Gap between bands 1 and 2 in the continuum model of graphene twisted by 1.1°

Write wave vectors in the basis of two unit moiré reciprocal vectors, the second 60° anticlockwise of the first, so that G has integer entries and K = (1/3, 1/3). In one valley and in meV, layer 1 has 330 σ·p with p = k + G + K, and layer 2 has 330 σ·p with p = k + G − K. Tunnelling from 2 to 1 is T = Σ (60 + 100 σ·n) exp(iq·r), over q = (−1/3, −1/3), (2/3, −1/3), (−1/3, 2/3), where n is q's direction turned anticlockwise by 90°. Number the bands in order as …, −1, 1, …, continuing from the bare cones. Bound Δ = min E₂(k) − max E₁(k).

Bounds, including those on ‖W‖ and |k| below, are rounded outwards (lower ones down, upper ones up). Percentages and bounds on Δ come from the printed numbers.

T is 60 times one sum of three phases on its diagonal, and 100 times two others off it, and the three sums' squared sizes add up to 9. So W, which is all of H but the kinetic term, has ‖W‖ ≤ 3√(60² + 100²) ≤ 350.

H has no lowest level, so a truncated matrix A gives no bound by itself. In the window |E| < 150, and for |k| ≤ 0.578, an omitted wave keeps a margin d = 330(|G ± K| − 0.578) − 350 − 150. If every d is positive, the omitted block of H − E has an inverse between ±1/d, even while W is being switched on. So by the Schur complement, with N states kept, bands 1 and 2 lie between levels N/2 + 1 and N/2 + 2 of A − R and the same levels of A + R, where R = Σ W|p⟩⟨p|W/d over the omitted states. A bound counts only if it falls inside the window. Where a coarse search puts the edges:

states | least d | E₁ at Γ, in A | certified | E₂ at (0, 1/12), in A | certified
24 | 330(√(7/3) − 0.578) − 500 ≈ −187 | 14.20 | no bound | 64.36 | no bound
48 | 330(√(13/3) − 0.578) − 500 ≈ −4 | 13.81 | no bound | 63.31 | no bound
108 | 330(√(25/3) − 0.578) − 500 ≈ 262 | 13.849 | [13.844, 13.855] | 63.261 | [63.256, 63.266]

In A, E₁ is too low with 48 states and too high with 24 states, and E₂ is too high with 24 or 48 states. Threefold rotations leave 1/3 of the zone, a polygon with corners Γ = (0, 0), M′ = (1/2, −1/2), M = (0, 1/2), K′ = (2/3, −1/3) and K = (1/3, 1/3).

k | bare cones | E₁ | E₂
Γ | 191, 191 | [13.8, 13.9] | [67.2, 67.3]
M′ | 95, 95 | [4.7, 4.8] | [120.2, 120.4]
K | 0, 191 | [−0.1, 0.1] | [124.4, 124.7]
K′ | 0, 191 | [−0.1, 0.1] | [124.4, 124.7]

A is affine in k. On a triangle, the top Ritz value of A + R in the centre's states up to band 1 is convex, and so greatest at a corner. Six triangles give E₁ ≤ 38.2:

corners | top Ritz value there
Γ, M, (1/6, 1/6) | 31.3, 19.7, 10.1
Γ, (1/3, −1/6), K | 38.2, 14.3, 29.1
Γ, M′, (1/3, −1/6) | 31.3, 19.7, 10.1
(1/6, 1/6), M, K | 10.9, 13.6, 6.1
(1/3, −1/6), M′, K′ | 10.9, 13.6, 6.1
(1/3, −1/6), K′, K | 13.4, 16.4, 29.5

For E₂, add to A − R a large multiple of the projector on the centre's states up to band 1. By its rank, the least eigenvalue is still at most the level that bounds E₂. That is concave, and so least at a corner. Six triangles give E₂ ≥ 33.3:

corners | least eigenvalue there
Γ, M, (1/6, 1/6) | 33.3, 104.0, 83.6
Γ, (1/3, −1/6), K | 34.1, 71.9, 101.0
Γ, M′, (1/3, −1/6) | 33.3, 104.0, 83.6
(1/6, 1/6), M, K | 83.3, 110.2, 119.8
(1/3, −1/6), M′, K′ | 83.3, 110.2, 119.8
(1/3, −1/6), K′, K | 81.8, 107.2, 91.9

Conversely, E₁ ≥ 13.844 at Γ and E₂ ≤ 63.266 at (0, 1/12), so Δ ≤ 49.422. The slack is the distance to that, as a share of its size. Now bisect the worst cell repeatedly, each half keeping its parent's bound if that is better.

triangles | max E₁ ≤ | min E₂ ≥ | Δ ≥ | slack | time
6 + 6 | 38.2 | 33.3 | −4.9 | 110% | 0.2 s
24 + 24 | 15.3 | 62.5 | 47.2 | 4.5% | 1.2 s
100 + 100 | 13.855 | 63.231 | 49.376 | 0.093% | 5.0 s

So 49.376 ≤ Δ ≤ 49.422 meV. Discarding the cells whose bounds rule them out puts the maximum within 0.048 of Γ and the minimum within 0.12 of (0.089, −0.083), up to symmetry.